A two-dimensional donor in a magnetic field, with a flux line: moment bounds

In effective atomic units H = ½(p + A)² − 1/r in the continuum plane, with A_φ = 2r + 0.5/r and no spin. Enclose E, the lowest level that goes as e^(imφ) with m = −3 and vanishes at the origin.

Bounds are rounded outwards (lower ones down, upper ones up). Gaps and percentages come from the printed numbers.

The radial potential is 3.125/r² − 1/r − 5 + 2r². Without the charge, the lowest radial function is g = r^(5/2) exp(−r²), at 2. Write E = 2 − b. Then b > 0, and dropping the r² term gives b ≤ 127/18.

The true radial function ψ is positive, so μⱼ = ∫rʲgψ dr are moments of a positive measure. Testing the equation against rʲg gives (b + 2j)μⱼ₊₁ = μⱼ + ½j(j + 5)μⱼ₋₁. From μ₀ = 1,
  μ₁ = 1/b
  μ₂ = (μ₁ + 3μ₀)/(b + 2) = (1 + 3b)/[b(2 + b)]
  μ₃ = (μ₂ + 7μ₁)/(b + 4) = (15 + 10b)/[b(2 + b)(4 + b)]
  μ₄ = (μ₃ + 12μ₂)/(b + 6) = (63 + 166b + 36b²)/[b(2 + b)(4 + b)(6 + b)]
  μ₅ = (μ₄ + 18μ₃)/(b + 8) = (1683 + 1516b + 216b²)/[b(2 + b)(4 + b)(6 + b)(8 + b)]
  μ₆ = (μ₅ + 25μ₄)/(b + 10) = (14283 + 36291b + 11566b² + 900b³)/[b(2 + b)(4 + b)(6 + b)(8 + b)(10 + b)]

So every Hankel determinant of the moments is positive. Each is cleared of positive factors here, and solved within the interval left so far.
  μ₀μ₂ − μ₁²: −2 + 3b² > 0, so b ≥ 0.81649.
  μ₁μ₃ − μ₂²: 26 + 10b − 32b² − 9b³ > 0, so b ≤ 0.93525.
  3×3, from μ₀ to μ₄: 336 − 440b − 1684b² + 72b³ + 1584b⁴ + 701b⁵ + 81b⁶ > 0, so b ≥ 0.86429.
  3×3, from μ₁ to μ₅: 187056 + 320376b − 11252b² − 336388b³ − 302154b⁴ − 111891b⁵ − 18292b⁶ − 1080b⁷ > 0, so b ≤ 0.86911.
  4×4, from μ₀ to μ₆: 133062912 + 454139136b + 165869376b² − 957426496b³ − 1166358224b⁴ − 13898496b⁵ + 767655720b⁶ + 605574016b⁷ + 231104364b⁸ + 50528892b⁹ + 6427707b¹⁰ + 441582b¹¹ + 12636b¹² > 0, so b ≥ 0.86669.

To illustrate, take b a little off the final result. At b = 0.86, μ₁ to μ₄ are 1.16279, 1.45552, 1.97429 and 2.83390, and the matrix from μ₀ has pivots 1.00, 0.103 and −0.052. At b = 0.88, μ₁ to μ₅ are 1.13636, 1.43624, 1.92434, 2.78477 and 4.21429, and the matrix from μ₁ has pivots 1.14, 0.109 and −0.18. So both are excluded.

Exact root isolation continues this, with abs(b) taken at the last upper bound:
last moment | degree in b | b ≥ | b ≤ | gap/abs(b) | seconds
μ₂ | 2 | 0.8 | 7.1 | 7.3 | <0.001
μ₃ | 3 | 0.81 | 0.94 | 0.15 | <0.001
μ₄ | 6 | 0.864 | 0.936 | 0.083 | 0.002
μ₅ | 7 | 0.8642 | 0.8692 | 0.0058 | 0.003
μ₆ | 12 | 0.8666 | 0.8692 | 0.0030 | 0.005
μ₇ | 14 | 0.86669 | 0.86694 | 2.9e-4 | 0.01
μ₈ | 20 | 0.86682 | 0.86694 | 1.4e-4 | 0.01
μ₉ | 22 | 0.866820 | 0.866834 | 1.6e-5 | 0.02
μ₁₀ | 30 | 0.8668276 | 0.8668335 | 6.8e-6 | 0.04
μ₁₁ | 33 | 0.86682766 | 0.86682848 | 9.5e-7 | 0.05
So 1.13317152 ≤ E ≤ 1.13317234. First-order theory gives b ≈ √2·Γ(3)/Γ(7/2) ≈ 0.8511, which understates the binding by 1.8%.